Casimir inequalities for a spin-1 Heisenberg strip with three sites, one triangle and one square per cell

Each cell n ∈ ℤ has spins aₙ, bₙ and cₙ of length 1 (ħ = 1), and

H = Σₙ [aₙ·bₙ + bₙ·cₙ + aₙ·cₙ + bₙ·aₙ₊₁ + cₙ·bₙ₊₁].

Bound the ground-state energy per cell, e, in exact rationals by adding angular momenta.

Bounds and percentage ranges are rounded outwards (lower ends down, upper ends up), but a fraction's decimal after ≈ is rounded to the nearest. The gap and percentages come from the printed bounds.

Averaged over n, let x = ⟨aₙ·bₙ + bₙ·cₙ⟩/2, y = ⟨aₙ·cₙ⟩ and z = ⟨bₙ·aₙ₊₁ + cₙ·bₙ₊₁⟩/2, so that e = 2x + y + 2z. A block here is two groups of spins, with one coupling inside each and one between them. The pairs in a group of total length A add up to [A(A + 1) − Σs(s + 1)]/2, and groups of lengths A ≥ B have a scalar product in [−B(A + 1), AB]. A block's lowest level, averaged over its images under the lattice's symmetries, is a linear inequality on the means, and a linear program combines these.

Single bonds give x ≥ −2, y ≥ −2 and z ≥ −2, so e ≥ −4 − 2 − 4 = −10.

Blocks of three spins:
- (a₁ + b₁ + c₁)² ≥ 0 puts its three pairs' sum at or above (0 − 3×2)/2, so 2x + y ≥ −3 (the last optimum had −6).
- b₂·(c₁ + a₃) ≥ −1×(2 + 1), so z ≥ −3/2 (was −2).
Then e = (2x + y) + 2z ≥ −3 − 3 = −6. An optimal point is x = −1, y = −1, z = −3/2. Such blocks of four, five or six gain nothing in x, y and z alone.

Bring in the uncoupled p = ⟨cₙ·aₙ₊₁⟩, q = ⟨aₙ·aₙ₊₁ + cₙ·cₙ₊₁⟩/2 and r = ⟨cₙ·aₙ₊₂⟩, which must cancel in the end:
- With c₁ + a₂ + c₂ + a₃ of length 0, 1, 2, 3 or 4, 3 b₂·(c₁ + a₂ + c₂ + a₃) + c₁·a₂ + c₁·c₂ + c₁·a₃ + a₂·c₂ + a₂·a₃ + c₂·a₃ is at least −4, −9, −10, −10 or −9, so 6x + y + 6z + 2p + 2q + r ≥ −10.
- With a₁ + c₁ of length 0, 1 or 2, −a₂·(a₁ + c₁) + a₁·c₁ is at least 0 − 2 = −2, −1 − 1 = −2 or −2 + 1 = −1, so y − p − q ≥ −2.
- c₁·a₃ ≤ 1×1, so r ≤ 1.
Then e = (1/3)(6x + y + 6z + 2p + 2q + r) + (2/3)(y − p − q) − (1/3)r ≥ −10/3 − 4/3 − 1/3 = −5. An optimal point is x = −1/3, y = −5/3, z = −4/3, p = 4/9, q = −1/9, r = 1.

All two-group blocks of up to six among seven consecutive spins (ordered a₁, b₁, c₁, a₂, …), with 12 unknowns, stay at −5. The uncoupled p, q and r were picked with hindsight, by trying subsets of the means in this program's certificate.

From above, take products of blocks in which two groups at full length are coupled to their least total spin. The projection theorem gives the moments, and a bond between blocks has their product. Periods of 1, 2 and 3 cells were searched.
- Single spins, repeated every cell: point a₁, c₁ up and b₁ down. Then x = −1, y = 1 and z = −1, so e ≤ −3.
- Pairs: nothing lower was found.
- Up to five spins, repeated every three cells: couple b₁ + b₂ (spin 2) with c₁ + a₂ (spin 2) to a singlet, so that, for example, ⟨b₁·c₁⟩ = −3/2; couple c₂ + a₄ (spin 2) with b₃ to total spin 1, pointing up, so that, for example, ⟨c₂·b₃⟩ = −3/2, ⟨cᶻ₂⟩ = 3/4 and ⟨bᶻ₃⟩ = −1/2; couple a₃ with c₃ to a singlet, so that ⟨a₃·c₃⟩ = −2. Then x = (4×0 − 2×3/2)/6 = −1/2, y = (2×0 − 2)/3 = −2/3 and z = (−4×3/2 + 2×0)/6 = −1, so e ≤ −11/3 ≈ −3.6667.

Numerically, weighted clusters of 8 spins certify e ≥ −4.825 (0.2 s for the best cluster tried), and a matrix-product state of bond dimension 32 certifies e ≤ −4.616 (2 s). The gap between the rational bounds −5 and −11/3 is 1.33, about 29% of |e| ≈ 4.616. By the numerical bounds, the rational lower bound's own error is 13 to 29% of that gap.

The matrix-product state has x = −0.502, y = −1.053, z = −1.279, p = 0.404, q = 0.237 and r = 0.749 (uncertified). Its excess over −5, which includes its own error, is the sum of each inequality's slack times its multiplier:

inequality | slack | multiplier | product
6x + y + 6z + 2p + 2q + r ≥ −10 | 0.292 | 1/3 | 0.097
y − p − q ≥ −2 | 0.306 | 2/3 | 0.204
r ≤ 1 | 0.251 | 1/3 | 0.084

These products, from the rounded means, add up to 0.385.